Local energies of the antiferromagnetic Ising chain in a tilted field

Each site n ∈ ℤ has a spin ½, with Pauli matrices Xₙ, Yₙ, Zₙ, and

H = Σₙ [ZₙZₙ₊₁ − 2 Xₙ − Zₙ].

Bound the ground-state energy per site, e, by Barta's inequality with Jastrow functions.

Bounds are rounded outwards (lower ones down, upper ones and ⟨H⟩ up). Gaps come from the printed bounds.

No off-diagonal element in the z basis is positive. The ground state is then nonnegative, so for any ψ > 0, e is an average of the local energy Hψ/ψ per site over configurations, and at least its minimum.

For ψ = 1 the local energy is −2 on the repeated pattern ↑, 0 on ↓, −3 on ↑↓, −8/3 on ↑↑↓ and −2.5 on ↑↑↑↓, and a search of all patterns finds nothing lower than −3.

For ψ = Πₙ u^((1/2) Zₙ) v^((1/2) ZₙZₙ₊₁), lowering Zₙ multiplies ψ by u⁻¹ v^(−Zₙ₋₁ − Zₙ₊₁) (with the values before the move).

pattern | local energy | at u = 4/3, v = 4/5
↑ | −2u⁻¹v⁻² | −2.34375
↓ | 2 − 2uv⁻² | −2.1667
↑↓ | −1 − u⁻¹v² − uv² | −2.3333
↑↑↓ | −2/3 − (4/3)u⁻¹ − (2/3)uv² | −2.2356
↑↑↑↓ | −0.5 − 0.5(u⁻¹v⁻² + uv²) − u⁻¹ | −2.2626

Each piece of the local energy depends on at most three consecutive spins, so a configuration is a path through overlapping words, and the lowest is a cycle. The table shows a few, including the lowest from a search of them all, the pattern ↑, so e ≥ −2.34375. In units of 1/2400, the pieces that depend on a word's last spin and on none later add up to −5625 on ↑↑↑, −3600 on ↑↑↓, −8896 on ↑↓↑, −1600 on ↑↓↓, −3600 on ↓↑↑, −2304 on ↓↑↓, −11200 on ↓↓↑, −5200 on ↓↓↓. With V equal to −1246 on ↑↑, −3271 on ↑↓, 0 on ↓↑, −5575 on ↓↓, adding V(word without its first spin) − V(word without its last) brings each to −5625 or more.

A matrix-product state of bond dimension 8 gives e ≤ −2.23135. Each row below optimizes one factor for every product of z components of its type. The factors printed above were simplified, so a row of the same type can do better. A gap is the distance to −2.23135 as a fraction of |e| ≈ 2.23135.

products | factors | e ≥ | gap | some lowest patterns | ⟨H⟩ in ψ | time
one site | 1 | −3 | 34% | ↑↓ | −1.99999 | 0.01 s
pairs, distance ≤ 1 | 2 | −2.324 | 4.2% | ↑, ↓, ↑↓ | −2.2289 | 0.01 s
pairs, distance ≤ 2 | 3 | −2.251 | 0.88% | ↓, ↑↓, ↑↑↑↓ | −2.23107 | 0.01 s
pairs, distance ≤ 3 | 4 | −2.247 | 0.70% | ↓, ↑↓, ↑↑↓ | −2.23122 | 0.02 s
pairs, distance ≤ 4 | 5 | −2.245 | 0.61% | ↓, ↑↑↓, ↑↑↑↓↑↓ | −2.23123 | 0.03 s
pairs, distance ≤ 5 | 6 | −2.245 | 0.61% | ↓, ↑↓, ↑↑↓ | −2.23123 | 0.05 s
pairs, distance ≤ 6 | 7 | −2.245 | 0.61% | ↑↑↑↓↑↓, ↑↑↑↓↑↑↓, ↑↑↓↑↑↓↑↓ | not computed | 0.1 s
degree ≤ 4, distance ≤ 4 | 15 | −2.2327 | 0.061% | ↑, ↑↓, ↑↑↓ | −2.23134 | 0.1 s
degree ≤ 4, distance ≤ 5 | 26 | −2.23202 | 0.030% | ↓, ↑↓, ↑↑↓ | −2.23135 | 0.4 s

So local energies and that state give −2.23202 ≤ e ≤ −2.23135. The lower bound comes from the optimized factors of the row “degree ≤ 4, distance ≤ 5”, by a separate certificate that is not printed. For comparison, locally translation-invariant density matrices on six spins give e ≥ −2.23197 (0.1 s). Altogether, with those density matrices, −2.23197 ≤ e ≤ −2.23135.